A sum of squares for the transverse-field Ising model on an infinite stub chain

Each site has a spin ½ with Pauli matrices X, Y, Z, and a string is a product of these. H is the sum of h over all shifts of the site numbers by multiples of 3. Enclose the ground-state energy per cell, e₀, for
  (a) h = −Z₁Z₂ + 3Z₁Z₃ + Z₃Z₄ − 3X₁ − 4X₂ − 2X₃
  (b) h = Z₁Z₂ + Z₁Z₃ + Z₃Z₄ − 2X₁ − 2X₂ − 2X₃
  (c) h = 3Z₁Z₂ + 3Z₁Z₃ + Z₃Z₄ − X₁ − 2X₂ − X₃

Bounds are rounded outwards (lower ones down, upper ones up). Unless stated otherwise, percentages come from the rounded numbers as printed.

(a) Giving each term its own lowest eigenvalue, e₀ ≥ −14. The aim is to write the energy as a constant plus squares A†A, whose means cannot be negative. H is unchanged by shifts. Average the ground state over them, and write ≃ between operators that then have equal means. In A†A, two strings with real coefficients leave a cross term only if they commute, and a relative factor i reverses that. Take
  A₁ = 5 − 6X₃ + 3iY₁Z₃ + 4iY₃Z₄
    A₁†A₁ = 86 − 60X₃ − 36Y₁Y₃ + 48Z₃Z₄
  A₂ = 4 − Z₁Z₂ − 4X₂
    A₂² = 33 − 8Z₁Z₂ − 32X₂
  A₃ = 4Z₁ + 3Z₃ − 3iY₁ − iY₃
    A₃†A₃ = 35 + 24Z₁Z₃ − 24X₁ − 6X₃ + 6Y₁Y₃
Let W = A₁†A₁ + 6A₂² + 6A₃†A₃, and compare it with the energy term by term:
operator | coefficient in W | in 48h
Z₁Z₂ | 6·(−8) = −48 | −48
Z₁Z₃ | 6·24 = 144 | 144
Z₃Z₄ | 48 | 48
X₁ | 6·(−24) = −144 | −144
X₂ | 6·(−32) = −192 | −192
X₃ | −60 + 6·(−6) = −96 | −96
Y₁Y₃ | −36 + 6·6 = 0 | 0
1 | 86 + 6·33 + 6·35 = 494 | 0
So 48h ≃ W − 494. As ⟨W⟩ ≥ 0, e₀ ≥ −247/24 ≥ −10.2917.

For an upper bound, take the state (unnormalized, with Z = 1 on ↑), repeated every three sites:
  3|↑↑↑⟩ + 7|↑↑↓⟩ + 2|↑↓↑⟩ + 6|↑↓↓⟩ + 3|↓↑↑⟩ + 3|↓↑↓⟩ + 3|↓↓↑⟩ + 3|↓↓↓⟩ on sites 1, 2 and 3, with ⟨X₁⟩ = 54/67, ⟨Z₁⟩ = 31/67, ⟨X₂⟩ = 66/67, ⟨X₃⟩ = 51/67, ⟨Z₃⟩ = ⟨Z₁Z₃⟩ = −36/67, ⟨Z₁Z₂⟩ = 9/67
A term's mean is the product of its parts' means in the blocks. This gives ⟨h⟩ = −9/67 + 3·(−36/67) + (−36/67)·(31/67) − 3·(54/67) − 4·(66/67) − 2·(51/67) ≤ −9.8754.

Hence −10.2917 ≤ e₀ ≤ −9.8754, a gap of 4.2% of the trial energy's depth below the spectrum's mean (at 0). A ring of 12 sites gives −10.058 (uncertified). Of the unrounded lower bound's slack in that ring, in shares rounded to add up, the squares in turn hold 68%, 8%, 24%.

(b) Term by term, e₀ ≥ −9. Average as before. Take
  A₁ = 9 + 4Z₁Z₂ − 8X₂ − 2iY₁Z₂
    A₁†A₁ = 165 + 72Z₁Z₂ − 144X₂ − 16X₁ + 32Y₁Y₂
  A₂ = 8 + 2Z₃Z₄ − 8X₄ + 2iZ₄Y₅ − Z₁Z₄
    A₂†A₂ = 137 + 32Z₃Z₄ − 128X₄ − 16Z₁Z₄ − 4Z₁Z₃ − 32Y₄Y₅ ≃ 137 + 32Z₃Z₄ − 128X₁ − 16Z₁Z₄ − 4Z₁Z₃ − 32Y₁Y₂
  A₃ = 4Z₁ + 9Z₃ + 2Z₄ − 8iY₃
    A₃†A₃ = 165 + 72Z₁Z₃ + 16Z₁Z₄ + 36Z₃Z₄ − 144X₃
Let W = A₁†A₁ + A₂†A₂ + A₃†A₃:
operator | in W | in 72h
Z₁Z₂ | 72 | 72
Z₁Z₃ | −4 + 72 = 68 | 72
Z₃Z₄ | 32 + 36 = 68 | 72
X₁ | −16 − 128 = −144 | −144
X₂ | −144 | −144
X₃ | −144 | −144
Y₁Y₂ | 32 − 32 = 0 | 0
Z₁Z₄ | −16 + 16 = 0 | 0
1 | 165 + 137 + 165 = 467 | 0
So 72h ≃ W − 467 + 4Z₁Z₃ + 4Z₃Z₄. As ⟨W⟩ ≥ 0 and no string's mean exceeds 1 in size, e₀ ≥ (−467 − 4 − 4)/72 = −475/72 ≥ −6.5973.

For an upper bound, start from the state with X₁ = X₂ = X₃ = 1, repeated every three sites. With c = cos θ and s = sin θ, U = exp(iθG/2) has U†PU = cP + i·sPG if P anticommutes with G. Apply U, with all its repeats, in turn for
  G = Z₃Y₄, c₁ = 24/25, s₁ = −7/25
  G = Z₁Y₂, c₂ = 24/25, s₂ = −7/25
  G = Z₁Y₃, c₃ = 24/25, s₃ = −7/25
Only products of the fixed strings have nonzero means in the starting state, so ⟨Z₁Z₂⟩ = s₂ = −7/25, ⟨Z₁Z₃⟩ = c₁s₃ = −168/625, ⟨Z₃Z₄⟩ = s₁c₃ = −168/625, ⟨X₁⟩ = c₁c₂c₃ = 13824/15625, ⟨X₂⟩ = c₂ = 24/25, ⟨X₃⟩ = c₁c₃ = 576/625. This gives ⟨h⟩ = −7/25 − 168/625 − 168/625 − 2·(13824/15625) − 2·(24/25) − 2·(576/625) ≤ −6.3502.

Hence −6.5973 ≤ e₀ ≤ −6.3502, a gap of 3.9% of the trial energy's depth below the spectrum's mean (at 0). A ring of 12 sites gives −6.386. The squares hold 1%, 34%, 26%, and the leftover terms 39%.

(c) Term by term, e₀ ≥ −11. Average as before. Take
  A₁ = 3X₁ − X₂ − 3iY₁Z₃
    A₁†A₁ = 19 − 6X₁X₂ + 18Z₁Z₃
  A₂ = 12 + 9Z₁Z₂ − 2X₁ − 6X₂ + 3iZ₁Y₃ − 3iY₃Z₄
    A₂†A₂ = 283 + 216Z₁Z₂ − 48X₁ − 144X₂ + 24X₁X₂ − 12Y₁Y₃ − 18Z₁Z₄
  A₃ = 4Z₁ + 6Z₃ + 2Z₄ − iY₁ − 2iY₃
    A₃†A₃ = 61 + 48Z₁Z₃ + 16Z₁Z₄ − 8X₁ + 24Z₃Z₄ − 24X₃ + 4Y₁Y₃
Let W = 4A₁†A₁ + A₂†A₂ + 3A₃†A₃:
operator | in W | in 72h
Z₁Z₂ | 216 | 216
Z₁Z₃ | 4·18 + 3·48 = 216 | 216
Z₃Z₄ | 3·24 = 72 | 72
X₁ | −48 + 3·(−8) = −72 | −72
X₂ | −144 | −144
X₃ | 3·(−24) = −72 | −72
X₁X₂ | 4·(−6) + 24 = 0 | 0
Y₁Y₃ | −12 + 3·4 = 0 | 0
Z₁Z₄ | −18 + 3·16 = 30 | 0
1 | 4·19 + 283 + 3·61 = 542 | 0
So 72h ≃ W − 542 − 30Z₁Z₄. Thus e₀ ≥ (−542 − 30)/72 = −143/18 ≥ −7.9445.

For an upper bound, take these blocks side by side, repeated every three sites:
  |↑↑⟩ + 7|↓↑⟩ + |↓↓⟩ on sites 1 and 3, with ⟨X₁⟩ = ⟨X₃⟩ = 14/51, ⟨Z₁⟩ = −49/51, ⟨Z₃⟩ = 49/51, ⟨Z₁Z₃⟩ = −47/51
  3|↑⟩ + |↓⟩ on site 2, with ⟨X₂⟩ = 3/5, ⟨Z₂⟩ = 4/5
This gives ⟨h⟩ = 3·(−49/51)·(4/5) + 3·(−47/51) + (49/51)·(−49/51) − 14/51 − 2·(3/5) − 14/51 ≤ −7.7427.

Hence −7.9445 ≤ e₀ ≤ −7.7427, a gap of 2.6% of the trial energy's depth below the spectrum's mean (at 0). A ring of 12 sites gives −7.817. The squares hold 41%, 26%, 20%, and the leftover terms 13%.